18 free fermions in a polyomino of 15 squares

· A B C ·
D E F G ·
H I J K L
· M N O ·

A to O are unit squares. Spinless fermions fill the lowest 18 levels λₙ of the continuum −∇² in their union, which has hard walls. Bound each level and the total energy. Which level is sin πx sin πy?

Bounds are rounded outwards (lower ones down, upper ones up). Gaps and percentages come from the printed bounds.

With area 15, the Li–Yau bound on the sum is 2π×18²/15 ≥ 135.7. Cutting the region into rectangles, and freeing each side that isn't entirely wall, lowers every level. A rectangle's levels are π² times the sum of (half-waves/length)² along x and y:

piece | size | hard on | levels/π²
ABCEFGIJKMNO | 3×4 | bottom, top | 0 + (1/4)² = 1/16; (1/3)² + (1/4)² = 25/144; 0 + (1/2)² = 1/4; (1/3)² + (1/2)² = 13/36; (2/3)² + (1/4)² = 73/144; 0 + (3/4)² = 9/16; (1/3)² + (3/4)² = 97/144; (2/3)² + (1/2)² = 25/36; 0 + 1 = 1; (2/3)² + (3/4)² = 145/144; 1 + (1/4)² = 17/16; (1/3)² + 1 = 10/9; 1 + (1/2)² = 5/4; (2/3)² + 1 = 13/9; 0 + (5/4)² = 25/16; 1 + (3/4)² = 25/16; too high: (1/3)² + (5/4)² = 241/144
DH | 1×2 | left, bottom, top | (1/2)² + (1/2)² = 1/2; (1/2)² + 1 = 5/4; too high: (1/2)² + (3/2)² = 5/2
L | 1×1 | right, bottom, top | (1/2)² + 1 = 5/4; too high: (3/2)² + 1 = 13/4

Hard partitions raise every level:

piece | size | levels/π²
ABCEFGIJKMNO | 3×4 | (1/3)² + (1/4)² = 25/144; (1/3)² + (1/2)² = 13/36; (2/3)² + (1/4)² = 73/144; (1/3)² + (3/4)² = 97/144; (2/3)² + (1/2)² = 25/36; (2/3)² + (3/4)² = 145/144; 1 + (1/4)² = 17/16; (1/3)² + 1 = 10/9; 1 + (1/2)² = 5/4; (2/3)² + 1 = 13/9; 1 + (3/4)² = 25/16; (1/3)² + (5/4)² = 241/144; (4/3)² + (1/4)² = 265/144; 1 + 1 = 2; (2/3)² + (5/4)² = 289/144; too high: (4/3)² + (1/2)² = 73/36
DH | 1×2 | 1 + (1/2)² = 5/4; 1 + 1 = 2; too high: 1 + (3/2)² = 13/4
L | 1×1 | 1 + 1 = 2; too high: 1 + 2² = 5

Crouzeix–Raviart levels μₙ on triangles of diameter at most h give 1/λₙ ≤ 1/μₙ + (0.1893h)² (Liu). This proves λ₂₀ ≥ 21.2, which lets the Lehmann–Goerisch method turn 19 piecewise polynomial Ritz functions into lower bounds. Level by level, there are four lower bounds and two upper ones:

n | ≥ cut | ≥ enclosing 5×4 box | ≥ Liu | ≥ Lehmann | ≤ Ritz | ≤ partitioned
1 | 0.61 | 1.01 | 1.43 | 1.44295 | 1.44296 | 1.72
2 | 1.71 | 2.19 | 3.43 | 3.45051 | 3.45052 | 3.57
3 | 2.46 | 2.86 | 3.63 | 3.66316 | 3.66318 | 5.01
4 | 3.56 | 4.04 | 6.05 | 6.10853 | 6.10855 | 6.65
5 | 4.93 | 4.16 | 6.40 | 6.45893 | 6.45895 | 6.86
6 | 5.00 | 5.94 | 6.86 | 6.91098 | 6.91099 | 9.94
7 | 5.55 | 6.02 | 9.30 | 9.42598 | 9.42603 | 10.49
8 | 6.64 | 6.93 | 10.05 | 10.17826 | 10.17831 | 10.97
9 | 6.85 | 7.13 | 10.54 | 10.65268 | 10.65272 | 12.34
10 | 9.86 | 8.78 | 11.16 | 11.28866 | 11.28872 | 12.34
11 | 9.93 | 9.10 | 12.50 | 12.66781 | 12.66789 | 14.26
12 | 10.48 | 10.26 | 14.25 | 14.46989 | 14.47001 | 15.43
13 | 10.96 | 10.48 | 14.81 | 15.04123 | 15.04137 | 16.52
14 | 12.33 | 11.44 | 15.04 | 15.27542 | 15.27555 | 18.17
15 | 12.33 | 11.86 | 16.20 | 16.41372 | 16.41438 | 19.74
16 | 12.33 | 12.33 | 17.02 | 17.28225 | 17.28275 | 19.74
17 | 14.25 | 13.42 | 18.89 | 19.24363 | 19.24555 | 19.74
18 | 15.42 | 14.82 | 19.35 | 19.73913 | 19.73922 | 19.81

Below, bracketing sums the cut and partitioned columns, and the finer Liu row and the last row sum theirs. The other rows are separate runs. Rows with a polynomial degree use Lehmann–Goerisch and Ritz, on meshes that are plain or graded towards the re-entrant corners. Liu's totals are compared with the last upper bound.

method | size | total ≥ | total ≤ | gap/upper | time
bracketing | 3 and 3 pieces | 145 | 224 | 35% | –
Liu, h = 0.50 | 342 edges | 165.5 | – | 17% | 40 ms
Liu, h = 0.13 | 5688 edges | 196.9 | – | 1.4% | 0.6 s
degree 2 | 103 functions | no bound, as Ritz value 19 is 23.44 | 212.9 | – | 5 ms
degree 3 | 244 functions | 193.6 | 200.7 | 3.5% | 20 ms
degree 3, graded | 652 functions | 196.9 | 200.2 | 1.6% | 40 ms
degree 5, graded | 3026 functions | 199.7137 | 199.7177 | 0.0020% | 0.2 s

The function sin πx sin πy vanishes on every grid line, so 2π² = 19.739… is an exact level. Only the enclosure of λ₁₈ contains it, and λ₁₉ ≥ 19.80762, so it is that level, and simple. It has 15 nodal domains, where Courant's theorem allows 18.